Weighted Anderson clusters for the spin-(1, ½, ½, 1) Heisenberg chain of linked squares

Each cell n ∈ ℤ has spins aₙ, bₙ, cₙ and dₙ of lengths 1, ½, ½ and 1 (ħ = 1), and

H = Σₙ [aₙ·bₙ + aₙ·cₙ + bₙ·dₙ + cₙ·dₙ + 1.5 dₙ·aₙ₊₁].

Bound the ground-state energy per cell, e, by sharing each coupling among its copies in a finite cluster, equally and then optimally.

Gaps and percentage ranges come from the printed, rounded bounds, and the ranges are rounded outwards (lower ends down, upper ends up).

If the translates of K add up to H, then e is at least K's lowest level. All bounds are verified and rounded outwards. On the consecutive sites a₁, b₁, c₁, d₁, a₂, b₂, c₂ (written a₁…c₂), equal shares give

K = (1/2) (a₁·b₁ + a₂·b₂ + a₁·c₁ + a₂·c₂) + b₁·d₁ + c₁·d₁ + (3/2) d₁·a₂.

The lowest sectors of K begin at −4.784 for total spin 0 (13 multiplets), −5.0664 for 1 (30), −4.301 for 2 (29) and −3.179 for 3 (17). So e ≥ −5.067.

The lowest multiplet has ⟨a₁·b₁⟩ = −0.75 and ⟨a₂·b₂⟩ = −0.64; ⟨a₁·c₁⟩ = −0.75 and ⟨a₂·c₂⟩ = −0.64. To first order, moving part of a positive coupling to a copy with a higher mean raises the level. Optimizing and rounding gives

K = 0.4 a₁·b₁ + 0.6 a₂·b₂ + 0.4 a₁·c₁ + 0.6 a₂·c₂ + b₁·d₁ + c₁·d₁ + 1.5 d₁·a₂.

The lowest sectors of K begin at −4.786 for total spin 0, −5.0514 for 1, −4.320 for 2 and −3.222 for 3. So e ≥ −5.052. This cluster's −5.051 in the table below uses the shares before rounding.

Matrix-product states of bond dimension χ give e ≤ −4.543 (χ = 2), −4.834 (χ = 4), −4.924 (χ = 8) and −4.930 (χ = 16 to 48). For 11 of the 22 clusters tried, picked by their results, the table has the lower bound with equal shares, that level's total spin, and the bound with optimized shares. A gap is the distance to −4.930 as a fraction of |e| ≈ 4.930.

cluster | spins | states | equal shares | total spin | gap | optimized | gap | time
a₁…a₂ | 5 | 108 | −5.539 | 0 | 12% | −5.539 | 12% | 0.02 s
b₁…c₂ | 6 | 144 | −5.281 | 0 | 7.1% | −5.281 | 7.1% | 0.01 s
a₁…b₂ | 6 | 216 | −5.282 | ½ | 7.1% | −5.281 | 7.1% | 0.02 s
c₁…d₂ | 6 | 216 | −5.282 | ½ | 7.1% | −5.281 | 7.1% | 0.02 s
d₁…a₃ | 6 | 324 | −5.051 | 1 | 2.5% | −5.051 | 2.5% | 0.01 s
a₁…c₂ | 7 | 432 | −5.067 | 1 | 2.8% | −5.051 | 2.5% | 0.04 s
b₁…a₃ | 8 | 1296 | −5.231 | 0 | 6.1% | −5.051 | 2.5% | 0.09 s
b₁…b₃ | 9 | 2592 | −5.160 | ½ | 4.7% | −5.023 | 1.9% | 0.1 s
a₁…a₃ | 9 | 3888 | −5.102 | 1 | 3.5% | −4.994 | 1.3% | 0.2 s
b₁…c₃ | 10 | 5184 | −5.010 | 1 | 1.6% | −4.979 | 0.99% | 0.1 s
a₁…c₃ | 11 | 15552 | −5.060 | 0 | 2.6% | −4.979 | 0.99% | 1 s

So −4.979 ≤ e ≤ −4.930. The lower bound comes from the row b₁…c₃, whose shares are listed below. The cluster a₁…b₂, which cuts d₀·a₁ on the left and a₂·c₂, b₂·d₂ on the right, leaves an optimized gap of 0.351, which is 2.9 times the 0.121 of d₁…a₃, which cuts b₁·d₁, c₁·d₁ on the left and a₃·b₃, a₃·c₃ on the right. On b₁…b₃ optimizing gains 0.137. With the rest kept equal, reweighting aₙ·bₙ, bₙ·dₙ and cₙ·dₙ alone recovers 92% of the unrounded gain; dₙ·aₙ₊₁ alone, 15% (separate gains need not add up).

On b₁…c₃, the rounded shares below, listed from left to right, prove e ≥ −4.979. At the optimum, some state of the lowest level gives all copies of a term one mean. The means are uncertified.

term | copies' means at equal shares | new shares | common mean at the optimum | trial state
aₙ·bₙ | −0.67, −0.74 | 0.72, 0.28 | −0.684 | −0.671
aₙ·cₙ | −0.67, −0.74 | 0.72, 0.28 | −0.684 | −0.671
bₙ·dₙ | −0.74, −0.67 | 0.28, 0.72 | −0.684 | −0.671
cₙ·dₙ | −0.74, −0.67 | 0.28, 0.72 | −0.684 | −0.671
dₙ·aₙ₊₁ | −1.46, −1.46 | 0.75, 0.75 | −1.495 | −1.499

The classical energy is −3.5, so fluctuations deepen it by 40.8 to 42.3%. Linear spin-wave theory gives −4.7992, above [−4.979, −4.930].

With coupling J on dₙ·aₙ₊₁, the cluster a₁…c₂ has these rounded best shares. The upper bounds use χ ≤ 16.

J | equal-share bound | shares of aₙ·bₙ | aₙ·cₙ | e ≥ | e ≤
0.375 | −3.522 | 0.75, 0.25 | 0.75, 0.25 | −3.456 | −3.384
0.75 | −3.964 | 0.6, 0.4 | 0.6, 0.4 | −3.957 | −3.861
2.25 | −6.307 | 0.25, 0.75 | 0.25, 0.75 | −6.233 | −6.099
3 | −7.630 | 0.25, 0.75 | 0.25, 0.75 | −7.493 | −7.343